Bazley's bounds for two anyons with statistics parameter 2/3 in a trap, with dipolar repulsion

Two anyons in a plane gain the phase exp(iπα), α = 2/3, on exchange, and their wavefunction vanishes at contact. They have H = ½(p₁² + p₂² + r₁² + r₂²) + V in oscillator units, with V = 50/r³ at distance r. E is the lowest level with relative angular momentum −2 + α and an unexcited centre of mass.

Bounds are rounded outwards (lower ones down, upper ones up). Gaps come from the printed numbers.

Write the state as f(r) times the free r^(4/3) exp(−r²/4). On f, H = 10/3 + K + V, and means ⟨…⟩ have the weight r^(11/3) exp(−r²/2). Here Krᵏ = k rᵏ − k(k + 8/3) rᵏ⁻², so Kr² = −28/3 + 2r² and Kr⁴ = −(80/3)r² + 4r⁴. ⟨Krᵏ⟩ = 0 and ⟨r⟩ = μ = √2 Γ(17/6)/Γ(7/3) ≈ 2.048363 give ⟨r⁻³⟩ = (9/55)μ, ⟨r⁻¹⟩ = (3/11)μ, ⟨r²⟩ = 14/3, ⟨r³⟩ = (17/3)μ, ⟨r⁴⟩ = 280/9, ⟨r⁵⟩ = (391/9)μ, ⟨r⁶⟩ = 7280/27, ⟨r⁷⟩ = (11339/27)μ, ⟨r⁸⟩ = 232960/81, ⟨r⁹⟩ = (396865/81)μ and ⟨r¹¹⟩ = (16271465/243)μ.

K has eigenfunctions f₀ = 1, f₁ = 1 − (3/14)r² and f₂ = 1 − (3/7)r² + (9/280)r⁴, at 0, 2 and 4, and ⟨f₁²⟩ = ⟨1 − (3/7)r² + (9/196)r⁴⟩ = 1 − 2 + 10/7 = 3/7 and ⟨f₂²⟩ = ⟨1 − (6/7)r² + (243/980)r⁴ − (27/980)r⁶ + (81/78400)r⁸⟩ = 1 − 4 + 54/7 − 52/7 + 104/35 = 9/35. If P projects on the first n, Schwarz's inequality gives Bazley's V ≥ P(PV⁻¹P)⁻¹P. K plus this smaller operator is an n × n matrix with all other levels untouched, so its levels are lower bounds. V⁻¹ = r³/50 needs
⟨f₀|r³|f₀⟩ = ⟨r³⟩ = (17/3)μ
⟨f₀|r³|f₁⟩ = ⟨r³ − (3/14)r⁵⟩ = (17/3)μ − (391/42)μ = −(51/14)μ
⟨f₁|r³|f₁⟩ = ⟨r³ − (3/7)r⁵ + (9/196)r⁷⟩ = (17/3)μ − (391/21)μ + (11339/588)μ = (1241/196)μ
⟨f₀|r³|f₂⟩ = ⟨r³ − (3/7)r⁵ + (9/280)r⁷⟩ = (17/3)μ − (391/21)μ + (11339/840)μ = (153/280)μ
⟨f₁|r³|f₂⟩ = ⟨r³ − (9/14)r⁵ + (243/1960)r⁷ − (27/3920)r⁹⟩ = (17/3)μ − (391/14)μ + (102051/1960)μ − (11339/336)μ = −(15453/3920)μ
⟨f₂|r³|f₂⟩ = ⟨r³ − (6/7)r⁵ + (243/980)r⁷ − (27/980)r⁹ + (81/78400)r¹¹⟩ = (17/3)μ − (782/21)μ + (102051/980)μ − (11339/84)μ + (464899/6720)μ = (105927/15680)μ.
Normalized, V⁻¹ ≈ [[0.2321, −0.2280, 0.04415], [−0.2280, 0.6052, −0.4865], [0.04415, −0.4865, 1.076]], which is inverted before rounding.
n = 1 gives the level 50/((17/3)μ) ≈ 4.308, but f₁ stays at 2, so only E − 10/3 ≥ 2.
For n = 2, inverting and adding K gives [[6.836, 2.575], [2.575, 4.622]], with lowest eigenvalue 5.729 − √(1.107² + 2.575²) ≈ 2.926 < 4, so E − 10/3 ≥ 2.926.
For n = 3, inverting and adding K gives [[8.471, 4.572, 1.719], [4.572, 7.063, 2.101], [1.719, 2.101, 5.808]], with lowest eigenvalue 3.029 < 6, so E − 10/3 ≥ 3.028.

From above, ⟨1/r³ − (3/14)/r⟩ = (9/55)μ − (9/154)μ = (81/770)μ and ⟨1/r³ − (3/7)/r + (9/196)r⟩ = (9/55)μ − (9/77)μ + (9/196)μ = (999/10780)μ give the Ritz matrix [[16.759, 16.457], [16.457, 24.146]], with lowest eigenvalue 20.4525 − √(3.6935² + 16.457²) ≈ 3.586. Here are the bounds on E − 10/3, with gaps relative to V's shift of this level, about 3.04.
n | lower | upper | gap
1 | 2.000 | 16.760 | 486%
2 | 2.926 | 3.587 | 22%
4 | 3.0370 | 3.0387 | 0.056%
8 | 3.038288 | 3.038386 | 0.0032%
16 | 3.0383070 | 3.0383122 | 0.00017%
32 | 3.038309915 | 3.038309936 | 6.9×10⁻⁷%
Altogether 6.371643248 ≤ E ≤ 6.371643270.